Seven protons and nine neutrons in the 0g9/2 shell with an attraction in J = 9 pairs alone: bounds on the lowest T = 1 level

Seven protons and nine neutrons occupy one j = 9/2 orbit, a finite basis of 20 states. In MeV,
H = −n₉,
where n_J counts the pairs of angular momentum J = 0, …, 9 (isospin 1 for even J, 0 for odd). The lowest level thus has as many J = 9 pairs as its quantum numbers permit. Bound E, the lowest of the 70 levels with isospin T = 1 and any total spin I.

After allowing for any numerical error, bounds are rounded outwards (lower ones down, upper ones up). Gaps and percentages come from the printed numbers.

⟨H⟩ depends only on the mean n_J ≥ 0, so minimizing it under any conditions that every state obeys bounds E from below. There are 16·15/2 = 120 pairs, so E ≥ 120·(−1) = −120. Written as a sum over pairs, T² fixes Y = n₀ + n₂ + n₄ + n₆ + n₈ at T(T + 1)/2 + 3·16·14/8 = 85. These sum rules give −35.000, at n₀ = 85 and n₉ = 35.

The square of the rank-k multipole operator (k = 1, …, 9) can't be negative. Recoupled into pairs, it is G_k = 16 + 2 Σ R_k(J) n_J ≥ 0, with R_k(J) = −10(−1)^J{9/2 9/2 J; 9/2 9/2 k} (a 6j symbol). The isovector one (k ≥ 1) is G′_k = 48 + 2 (Σ_(J even) − 3 Σ_(J odd)) R_k(J) n_J ≥ 0. The four holes form pairs too. In a channel of w = 2J + 1 (singlet) or 3(2J + 1) (triplet) states, reordering the operators counts h_J = n_J + w(1 − 2·16/20) ≥ 0 of them, so n₀ ≥ 9/5, n₁ ≥ 9/5, n₂ ≥ 9, n₃ ≥ 21/5, n₄ ≥ 81/5, n₅ ≥ 33/5, n₆ ≥ 117/5, n₇ ≥ 9, n₈ ≥ 153/5 and n₉ ≥ 57/5. The SO(5) quasi-spin Casimir gives n₀ = [(16 − v)(10 − v)/4 + t(t + 1) − 2]/10 at seniority v and reduced isospin t. State counting allows (v, t) = (2, 1), (2, 0) and (4, 1), with n₀ = 14/5, 13/5 and 9/5, so n₀ ≤ 14/5.

Of these 29 inequalities the minimum violates 19. Each step imposes the violated one that raises the bound most. Only the closest runners-up are named, and bounds come from the unrounded minima.
1. Imposing n₇ ≥ 9 gives E ≥ −26.000, at n₀ = 85, n₇ = 9 and n₉ = 26. In its place, n₅ ≥ 33/5 would give −28.400, G′₁ (which was −294) would give −30.637 and n₃ ≥ 21/5 would give −30.800.
2. Imposing n₅ ≥ 33/5 gives E ≥ −19.400, at n₀ = 85, n₅ = 33/5, n₇ = 9 and n₉ = 97/5. In its place, n₃ ≥ 21/5 would give −21.800, n₁ ≥ 9/5 would give −24.200 and G′₁ (which was −257) would give −25.114.
3. Imposing n₃ ≥ 21/5 gives E ≥ −15.200, at n₀ = 85, n₃ = 21/5, n₅ = 33/5, n₇ = 9 and n₉ = 76/5. In its place, n₁ ≥ 9/5 would give −17.600.
4. Imposing n₁ ≥ 9/5 gives E ≥ −13.400, at n₀ = 85, n₁ = 9/5, n₃ = 21/5, n₅ = 33/5, n₇ = 9 and n₉ = 67/5. In its place, n₂ ≥ 9 would give no gain.
5. Imposing n₂ ≥ 9 gains nothing, but moves the minimum to n₀ = 76, n₁ = 9/5, n₂ = 9, n₃ = 21/5, n₅ = 33/5, n₇ = 9 and n₉ = 67/5.
6. Imposing n₄ ≥ 81/5 gains nothing, but moves the minimum to n₀ = 299/5, n₁ = 9/5, n₂ = 9, n₃ = 21/5, n₄ = 81/5, n₅ = 33/5, n₇ = 9 and n₉ = 67/5.
7. Imposing n₆ ≥ 117/5 gains nothing, but moves the minimum to n₀ = 182/5, n₁ = 9/5, n₂ = 9, n₃ = 21/5, n₄ = 81/5, n₅ = 33/5, n₆ = 117/5, n₇ = 9 and n₉ = 67/5.
8. Imposing n₈ ≥ 153/5 gains nothing, but moves the minimum to n₀ = 29/5, n₁ = 9/5, n₂ = 9, n₃ = 21/5, n₄ = 81/5, n₅ = 33/5, n₆ = 117/5, n₇ = 9, n₈ = 153/5 and n₉ = 67/5.
9. G₁ = 16 − (198 n₀ + 190 n₁ + 174 n₂ + 150 n₃ + 118 n₄ + 78 n₅ + 30 n₆ − 26 n₇ − 90 n₈ − 162 n₉)/99 is −8/11 there. Imposing G₁ ≥ 0 gains nothing, but moves the minimum to n₀ = 14/5, n₁ = 9/5, n₂ = 12, n₃ = 21/5, n₄ = 81/5, n₅ = 33/5, n₆ = 117/5, n₇ = 9, n₈ = 153/5 and n₉ = 67/5.
10. G₉ = 16 − (92378 n₀ − 75582 n₁ + 50388 n₂ − 27132 n₃ + 11628 n₄ − 3876 n₅ + 969 n₆ − 171 n₇ + 19 n₈ − n₉)/46189 is −1.27 there. Imposing G₉ ≥ 0 gains nothing, but moves the minimum to n₀ ≈ 1.40, n₁ = 9/5, n₂ ≈ 13.40, n₃ = 21/5, n₄ = 81/5, n₅ = 33/5, n₆ = 117/5, n₇ = 9, n₈ = 153/5 and n₉ = 67/5.
11. Imposing n₀ ≥ 9/5 gains nothing, but moves the minimum to n₀ = 9/5, n₁ = 9/5, n₂ ≈ 12.57, n₃ = 21/5, n₄ ≈ 16.63, n₅ = 33/5, n₆ = 117/5, n₇ = 9, n₈ = 153/5 and n₉ = 67/5.
12. G′₁ = 48 − (198 n₀ − 570 n₁ + 174 n₂ − 450 n₃ + 118 n₄ − 234 n₅ + 30 n₆ + 78 n₇ − 90 n₈ + 486 n₉)/99 is −4.6 there. Imposing G′₁ ≥ 0 gains nothing, but moves the minimum to n₀ = 9/5, n₁ = 9/5, n₂ = 123/11, n₃ = 21/5, n₄ = 81/5, n₅ = 33/5, n₆ = 117/5, n₇ = 9, n₈ ≈ 32.42 and n₉ = 67/5.
Now all 29 hold, and n₂ ≥ 9, n₈ ≥ 153/5, G₁ and G₉ are no longer tight. The linear program's multipliers give a certificate, in which no term after the first is negative in this sector. Using Σ n_J = 120,
H = −13.4 + h₇ + h₅ + h₃ + h₁ + (Y − 85) ≥ −13.4.
Leaving out one group at a time, the linear program falls to −14.730 without the hole pairs, and can spare seniority, the G′_k, the even-rank G_k or the odd-rank G_k.

Trial states in this sector bound E from above. The best T = 1 vector in 88 determinants (40 ms), with n_J ≈ 1.80, 1.80, 9.00, 4.20, 16.20, 6.60, 24.10, 9.26, 33.90, 13.14, gives E ≤ −13.135. The best vector's excess of 0.265 MeV over −13.400 comes from the certificate's terms (multiplier times value in the unrounded state), led by 1·0.265 for h₇ (100%).

For O of the form a†a†a† (T1) or a†a†a (T2), the three-body terms of O†O + OO† ≥ 0 cancel, which leaves 49 matrix conditions on the n_J, of size ≤ 10. Another minimum of the linear program violates seven, above all T2 at rank 7/2 and isospin 1/2. With all 49, a minimum (uncertified) has n_J ≈ 1.92, 1.80, 9.39, 4.20, 16.80, 6.60, 24.21, 9.00, 32.68, 13.40.
conditions | E ≥ | gap | time
sum rules | −35.000 | 2094% | <1 ms
linear program | −13.400 | 25% | 4 ms
+ T1 | −13.400 | 25% | 30 ms
+ T2 | −13.400 | 25% | 50 ms
Gaps to the upper bound are shares of the 1.044 MeV of binding below −12.091, the mean energy of all T = 1 states. So −13.400 ≤ E ≤ −13.135 MeV.

With seven protons, other numbers of neutrons and the least isospin that each allows, the two lower bounds and the upper one are:
neutrons | levels | linear program | + T1, T2 | E ≤
7 | 294 | −12.84 | −11.84 | −11.81
8 | 210 | −13.50 | −12.79 | −12.66
9 | 70 | −13.40 | −13.40 | −13.13
10 | 10 | −13.30 | −13.30 | −13.29
The second difference E(8) + E(10) − 2E(9) is therefore between 0.17 and 0.85 MeV. So E(9) lies below the mean of its neighbours.